The monomer–dimer gas on the dual martini lattice with two types of bond

The infinite dual martini lattice has sites A and B in each cell (r₁,r₂). With a bare letter meaning cell 0, the bonds of type 1 are the translates of A–A(1,0), A–A(0,1) and A–A(1,−1); those of type 2 are the translates of A–B, A–B(−1,0) and A–B(0,−1). Dimers cover bonds, no two sharing a site, with activity 2z on type 1 and z on type 2, where z = 1/2. Bound the pressure p = lim (ln Z)/N per site.

Bounds are rounded outwards (lower ones down, upper ones up), and the gaps between them come from the printed numbers.

By Heilmann–Lieb the matching polynomial's roots are real, with squares x ≤ 4×14 = 56, as a path continues along bonds of total weight at most 14. So p is the mean of g(x) = ½ ln(1 + (1/2)x), whose derivatives alternate in sign. By Godsil, ⟨xᵏ⟩ counts closed walks of length 2k on the tree of self-avoiding paths, each outward step weighted by its activity over z.

From A, the paths of 1, 2, … steps weigh 15, 162, 1596, 15168, and the closed walks of 2, 4, … steps 15, 15² + 6×2×13 + 3×2 = 387, 15³ + 2×15×162 + 6×2×13² + 3×2² + 1596 = 11871, then 395715 and 13845651.
From B, the paths of 1, 2, … steps weigh 3, 42, 468, 4656, and the closed walks of 2, 4, … steps 3, 3² + 3×14 = 51, 3³ + 2×3×42 + 3×14² + 468 = 1335, then 41115 and 1372887.
With five rings of 3 bonds per cell, of total weight 22, the mean first departs from that on the tree of all non-reversing paths at k = 3: 6669 − 6×22/2 = 6603.

For k = 0, 1, …, the moments mₖ = ⟨xᵏ⟩ begin 1, 9, 219, 6603, 218415, 7609269, 274037169, 10099218369. The means of (56 − x)xᵏ begin 47, 285, 5661, 151353, 4621971, 152081895.

A Gauss, Radau or Lobatto rule replaces the spectrum by a few weighted nodes with the same moments up to order K, fixing none, one or both ends of x's range as nodes. The others are the roots of a polynomial that is orthogonal under the weight which vanishes at those ends. The rule integrates a Hermite interpolant of g, whose remainder has one sign, so rules with a node at 0 give lower bounds and the others upper bounds.
K = 1: Lobatto gives (47/56) g(0) + (9/56) g(56), so p ≥ 0.270.
   Gauss gives g(9), so p ≤ 0.853.
K = 2: Radau gives (46/73) g(0) + (27/73) g(73/3), so p ≥ 0.476.
   Radau gives 0.9412 g(285/47) + (138/2347) g(56) ≈ 0.6561 + 0.0990, so p ≤ 0.756.
K = 3: Lobatto gives 0.58307 g(0) + 0.39705 g(1887/95) + 0.019881 g(56) ≈ 0 + 0.475 + 0.033, so p ≥ 0.508.
   Gauss, from the roots of 23x² − 772x + 1911, gives 0.7761 g(2.691) + 0.22385 g(30.874) ≈ 0.3308 + 0.3133, so p ≤ 0.645.
K = 4: Radau, from the roots of 637x² − 28871x + 235182, gives 0.48833 g(0) + 0.36384 g(10.647) + 0.14783 g(34.68) ≈ 0 + 0.3355 + 0.2150, so p ≥ 0.550.
   Radau, from the roots of 10269x² − 305567x + 616038, gives 0.7395 g(2.175) + 0.25314 g(27.581) + 0.007311 g(56) ≈ 0.2721 + 0.3410 + 0.0123, so p ≤ 0.626.
K = 5: Lobatto, from the roots of 616038x² − 25580689x + 180958179, gives 0.46399 g(0) + 0.36131 g(9.0436) + 0.17223 g(32.481) + 0.0024713 g(56) ≈ 0 + 0.309 + 0.245 + 0.004, so p ≥ 0.558.
   Gauss, from the roots of 57423x³ − 3169190x² + 40218262x − 47075817, gives 0.6483 g(1.301) + 0.2433 g(17.16) + 0.1084 g(36.73) ≈ 0.162 + 0.275 + 0.161, so p ≤ 0.598.

Gaps are relative to the last row's midpoint, p ≈ 0.579.
K | p ≥ | p ≤ | gap/p
6 | 0.569 | 0.593 | 4.1%
7 | 0.572 | 0.586 | 2.4%
8 | 0.5759 | 0.5836 | 1.3%
9 | 0.5766 | 0.5811 | 0.78%
These rules and 9 exact moments took 0.7 s. The Mayer series begins 9/4 − 219/16 + 2201/16 − 218415/128 ≈ −1580, with growing terms. At K = 8, knowing only x ≤ 112 gives p ≤ 0.5844, and having no ceiling p ≤ 0.5851, which multiply the gap by 1.1 and 1.2.

The covered share of the sites is ρ = ⟨zx/(1 + zx)⟩. Its derivatives in x alternate too, and the rules without the top node are Padé approximants. These are the first few.
ρ ≤ 9z/(1 + 9z) ≤ 0.8182
ρ ≥ 27z/(3 + 73z) ≥ 0.3417
ρ ≤ (207z + 1911z²)/(23 + 772z + 1911z²) ≤ 0.6555
ρ ≥ (5733z + 120336z²)/(637 + 28871z + 235182z²) ≥ 0.4460
ρ ≤ (516807z + 15947073z² + 47075817z³)/(57423 + 3169190z + 40218262z² + 47075817z³) ≤ 0.5762
K = 9 gives 0.508 ≤ ρ ≤ 0.529. The Bethe approximation, which ignores rings, gives p ≈ 0.5807, and that is not excluded by the bounds.